Three proposed lower bounds for masses 9, 1 and 1 and charges −1, −1 and 5

In the 3D continuum (ħ = 1), three particles with masses 9, 1 and 1 and charges −1, −1 and 5 have
H = p₁²/18 + p₂²/2 + p₃²/2 + 1/r₁₂ − 5/r₁₃ − 5/r₂₃.
E is the bottom of the spectrum at zero total momentum, with no exchange symmetry imposed.
Test these claims.
(a) With reduced masses the bare state is exp(−9r₁₃/2 − 5r₂₃/2), where ⟨r₁₂⟩ ≤ 0.7027. Bazley's projection gives E ≥ −35/2 + min(1/0.7027, 75/16).
(b) With reduced masses 0.9 and 1/2, the cross term p₁·p₂ vanishes for s orbitals and the repulsion is positive, so E ≥ −45/4 − 25/4.
(c) Particle 1 has at least −45/4, and screens particle 2's attraction from 5 to 4, so E ≥ −45/4 − (1/2)·4²/2.

Final and intermediate bounds are rounded outwards (lower ones down, upper ones up), with their coefficients rounded in the safe direction and the masses around a fixed centre up. The gap comes from the printed bounds.

1. A trial state. Any state's mean energy bounds E from above. Put r₁₂ = x + y, r₁₃ = x + z, r₂₃ = y + z, with volume r₁₂r₁₃r₂₃ dx dy dz. For the weight exp(−αx − βy − γz), let Π = αβγ. In units of 1/Π³, the overlap (the integral of 1) is 2(α + β + γ)(αβ + αγ + βγ) − 4Π, and the integral of 1/r₁₂ is 2α²β² + (α + β + γ)Π. By parts, ψ = e^(−F) has ⟨p²⟩ = ⟨∇²F⟩/2. Take ψ = exp(−3r₁₂/2 − 11r₁₃/2 − 2r₂₃).
ψ² has (α, β, γ) = (14, 7, 15), Π = 1470 and overlap 2·36·413 − 4·1470 = 23856. 1/r₁₂ gives 2·98² + 52920 = 72128, 1/r₁₃ gives 2·210² + 52920 = 141120 and 1/r₂₃ gives 2·105² + 52920 = 74970.
Then p₁² gives (3/2)·72128 + (11/2)·141120 = 884352, p₂² gives (3/2)·72128 + 2·74970 = 258132 and p₃² gives (11/2)·141120 + 2·74970 = 926100. The kinetic energy is (1/18)·884352 + (1/2)·258132 + (1/2)·926100 = 1923740/3 and the net attraction is −72128 + 5·141120 + 5·74970 = 1008322.
Multiplying the exponents by λ gives ⟨H⟩ ≤ 26.8799λ² − 42.2670λ. At λ ≈ 0.7862, E ≤ −42.2670²/(4·26.8799) ≤ −16.615.

2. A bound that holds. Since p₃² = (p₁ + p₂)² = 0.3p₁² − 3p₂²/7 + (10/7)(0.7p₁ + p₂)², the kinetic energy is at least that of masses 2.44 and 7/4 around a fixed centre. Without 1/r₁₂ the ground state is exp(−12.2r₁₃ − 35r₂₃/4), at −61/2 − 175/8 = −419/8, and the next level is 525/32 higher. The bare ground state has ⟨r₁₂⟩ = 3/24.4 + 3/(35/2) − (3·12.2² + 7·12.2·(35/4) + 3·(35/4)²)/(2·20.95³) ≤ 0.2170, so by Cauchy–Schwarz 1/r₁₂ is at least 1/0.2170 times its projector. That lifts this one state and leaves the next level where it is.
E ≥ −419/8 + min(1/0.2170, 525/32) ≥ −47.767.

3. The claims.
(a) comes to −16.077 (rounded down), and is false: the trial state lies at least 0.538 below it. That state isn't an eigenfunction without repulsion. The term p₁·p₂ takes both signs, and a correlated state can make it negative.
(b) comes to −17.5, which the bounds here don't decide. The argument fails. The term p₁·p₂ takes both signs, and a correlated state can make it negative.
(c) comes to −15.25, and is false: the trial state lies at least 1.365 below it. By Newton's theorem 1/r₂₃ is the most that a spherical cloud can repel, so this is an upper bound.

Result: −47.767 ≤ E ≤ −16.615. The gap is 187% of the trial state's total binding, 16.615.